Bounding H² instead of H: six Pauli strings on three qubits

Each site has a spin ½ with Pauli matrices X, Y, Z, and a string is a product of these. Enclose the lowest eigenvalue E₀ of
  (a) H = X₁ + X₂ − X₃ − Y₁X₃ + 2Z₂Z₃ − X₁Z₂Z₃
  (b) H = X₁ − X₂ − X₃ − Y₁X₃ − Z₂Z₃ + X₁Z₂Z₃
  (c) H = −X₁ − X₂ + X₃ − Y₁X₃ − Z₂Z₃ + X₁Z₂Z₃

Bounds are rounded outwards (lower ones down, upper ones up). Percentages come from the rounded numbers as printed.

(a) A sum Σ aP of mutually anticommuting strings squares to Σ a², so it is at least −√(Σ a²). Splitting the terms into such groups,
  X₁ − Y₁X₃ ≥ −√(1 + 1) = −√2
  X₂ + 2Z₂Z₃ ≥ −√(1 + 4) = −√5
  −X₃ − X₁Z₂Z₃ ≥ −√(1 + 1) = −√2
and E₀ ≥ −2√2 − √5 ≥ −5.0645.

In H², only commuting pairs leave cross terms:
  2(X₁)(X₂) = 2X₁X₂
  2(X₁)(−X₃) = −2X₁X₃
  2(X₁)(2Z₂Z₃) = 4X₁Z₂Z₃
  2(X₁)(−X₁Z₂Z₃) = −2Z₂Z₃
  2(X₂)(−X₃) = −2X₂X₃
  2(X₂)(−Y₁X₃) = −2Y₁X₂X₃
  2(−X₃)(−Y₁X₃) = 2Y₁
  2(−Y₁X₃)(−X₁Z₂Z₃) = −2Z₁Z₂Y₃
  2(2Z₂Z₃)(−X₁Z₂Z₃) = −4X₁
So H² = 9 + 2X₁X₂ − 2X₁X₃ + 4X₁Z₂Z₃ − 2Z₂Z₃ − 2X₂X₃ − 2Y₁X₂X₃ + 2Y₁ − 2Z₁Z₂Y₃ − 4X₁.

Grouping again,
  −4X₁ + 2Y₁ − 2Z₁Z₂Y₃ ≤ √(16 + 4 + 4) = 2√6
  2X₁X₂ − 2Y₁X₂X₃ + 4X₁Z₂Z₃ ≤ √(4 + 4 + 16) = 2√6
  −2X₁X₃ − 2Z₂Z₃ ≤ √(4 + 4) = 2√2
  −2X₂X₃ ≤ 2
Thus H² ≤ 11 + 2√2 + 4√6 and E₀ ≥ −4.8607.

For an upper bound, take the state (unnormalized, with Z = 1 on ↑):
  (2 + i)|↑↑↑⟩ + 7|↑↑↓⟩ − 7|↑↓↑⟩ + (−2 − i)|↑↓↓⟩ + (−2 + 2i)|↓↑↑⟩ + (−7 + 2i)|↓↑↓⟩ + (7 − 2i)|↓↓↑⟩ + (2 − 2i)|↓↓↓⟩ on sites 1, 2 and 3, with ⟨X₁⟩ = −102/115, ⟨X₂⟩ = −64/115, ⟨X₃⟩ = 64/115, ⟨Y₁X₃⟩ = 10/23, ⟨Z₂Z₃⟩ = −89/115, ⟨X₁Z₂Z₃⟩ = 94/115
This gives ⟨H⟩ = −102/115 − 64/115 − 64/115 − 10/23 + 2·(−89/115) − 94/115 = −24/5 = −4.8.

Hence −4.8607 ≤ E₀ ≤ −4.8, a gap of 1.3% of the trial energy's depth below the spectrum's mean (at 0). Numerically (uncertified) E₀ ≈ −4.8177, so the lower bound has 71% of the slack.

(b) Grouping the terms,
  X₁ − Y₁X₃ ≥ −√(1 + 1) = −√2
  −X₂ − Z₂Z₃ ≥ −√(1 + 1) = −√2
  −X₃ + X₁Z₂Z₃ ≥ −√(1 + 1) = −√2
and E₀ ≥ −3√2 ≥ −4.2427.

The cross terms are
  2(X₁)(−X₂) = −2X₁X₂
  2(X₁)(−X₃) = −2X₁X₃
  2(X₁)(−Z₂Z₃) = −2X₁Z₂Z₃
  2(X₁)(X₁Z₂Z₃) = 2Z₂Z₃
  2(−X₂)(−X₃) = 2X₂X₃
  2(−X₂)(−Y₁X₃) = 2Y₁X₂X₃
  2(−X₃)(−Y₁X₃) = 2Y₁
  2(−Y₁X₃)(X₁Z₂Z₃) = 2Z₁Z₂Y₃
  2(−Z₂Z₃)(X₁Z₂Z₃) = −2X₁
So H² = 6 − 2X₁X₂ − 2X₁X₃ − 2X₁Z₂Z₃ + 2Z₂Z₃ + 2X₂X₃ + 2Y₁X₂X₃ + 2Y₁ + 2Z₁Z₂Y₃ − 2X₁.

Grouping again,
  −2X₁ + 2Y₁ + 2Z₁Z₂Y₃ ≤ √(4 + 4 + 4) = 2√3
  −2X₁X₂ + 2Y₁X₂X₃ − 2X₁Z₂Z₃ ≤ √(4 + 4 + 4) = 2√3
  −2X₁X₃ + 2Z₂Z₃ ≤ √(4 + 4) = 2√2
  2X₂X₃ ≤ 2
Thus H² ≤ 8 + 2√2 + 4√3 and E₀ ≥ −4.2139.

For an upper bound, take the state:
  5|↑↑↑⟩ + (2 + i)|↑↑↓⟩ + (2 + i)|↑↓↑⟩ + 5|↑↓↓⟩ + (−5 + 2i)|↓↑↑⟩ + (−2 + 2i)|↓↑↓⟩ + (−2 + 2i)|↓↓↑⟩ + (−5 + 2i)|↓↓↓⟩ on sites 1, 2 and 3, with ⟨X₁⟩ = −54/67, ⟨X₂⟩ = ⟨X₃⟩ = 48/67, ⟨Y₁X₃⟩ = 38/67, ⟨Z₂Z₃⟩ = 41/67, ⟨X₁Z₂Z₃⟩ = −46/67
This gives ⟨H⟩ = −54/67 − 48/67 − 48/67 − 38/67 − 41/67 − 46/67 = −275/67 ≤ −4.1044.

Hence −4.2139 ≤ E₀ ≤ −4.1044, a gap of 2.7% of the trial energy's depth below the spectrum's mean (at 0). Numerically E₀ ≈ −4.1230, so the lower bound has 83% of the slack.

(c) Grouping the terms,
  −X₁ − Y₁X₃ ≥ −√(1 + 1) = −√2
  −X₂ − Z₂Z₃ ≥ −√(1 + 1) = −√2
  X₃ + X₁Z₂Z₃ ≥ −√(1 + 1) = −√2
and E₀ ≥ −3√2 ≥ −4.2427.

The cross terms are
  2(−X₁)(−X₂) = 2X₁X₂
  2(−X₁)(X₃) = −2X₁X₃
  2(−X₁)(−Z₂Z₃) = 2X₁Z₂Z₃
  2(−X₁)(X₁Z₂Z₃) = −2Z₂Z₃
  2(−X₂)(X₃) = −2X₂X₃
  2(−X₂)(−Y₁X₃) = 2Y₁X₂X₃
  2(X₃)(−Y₁X₃) = −2Y₁
  2(−Y₁X₃)(X₁Z₂Z₃) = 2Z₁Z₂Y₃
  2(−Z₂Z₃)(X₁Z₂Z₃) = −2X₁
So H² = 6 + 2X₁X₂ − 2X₁X₃ + 2X₁Z₂Z₃ − 2Z₂Z₃ − 2X₂X₃ + 2Y₁X₂X₃ − 2Y₁ + 2Z₁Z₂Y₃ − 2X₁. Shifting H cancels X₁Z₂Z₃, Z₂Z₃ and X₁: (H − 1)² = 7 + 2X₁X₂ − 2X₁X₃ − 2X₂X₃ + 2Y₁X₂X₃ + 2X₂ − 2Y₁ − 2X₃ + 2Z₁Z₂Y₃ + 2Y₁X₃.

Grouping again,
  2X₁X₂ + 2Y₁X₃ ≤ √(4 + 4) = 2√2
  −2X₃ + 2Z₁Z₂Y₃ ≤ √(4 + 4) = 2√2
  −2X₁X₃ + 2Y₁X₂X₃ ≤ √(4 + 4) = 2√2
  −2Y₁ + 2X₂ − 2X₂X₃ ≤ 6 (term by term)
Thus (H − 1)² ≤ 13 + 6√2 and E₀ ≥ −3.6353.

For an upper bound, take the state:
  4|↑↑↑⟩ + (−4 + i)|↑↑↓⟩ + (4 − i)|↑↓↑⟩ − 4|↑↓↓⟩ + (1 − 4i)|↓↑↑⟩ + (−2 + 3i)|↓↑↓⟩ + (2 − 3i)|↓↓↑⟩ + (−1 + 4i)|↓↓↓⟩ on sites 1, 2 and 3, with ⟨X₁⟩ = 10/21, ⟨X₂⟩ = 20/21, ⟨X₃⟩ = −20/21, ⟨Y₁X₃⟩ = 6/7, ⟨Z₂Z₃⟩ = 1/21, ⟨X₁Z₂Z₃⟩ = −2/9
This gives ⟨H⟩ = −10/21 − 20/21 − 20/21 − 6/7 − 1/21 − 2/9 = −221/63 ≤ −3.5079.

Hence −3.6353 ≤ E₀ ≤ −3.5079, a gap of 3.6% of the trial energy's depth below the spectrum's mean (at 0). Numerically E₀ ≈ −3.5280, so the lower bound has 84% of the slack.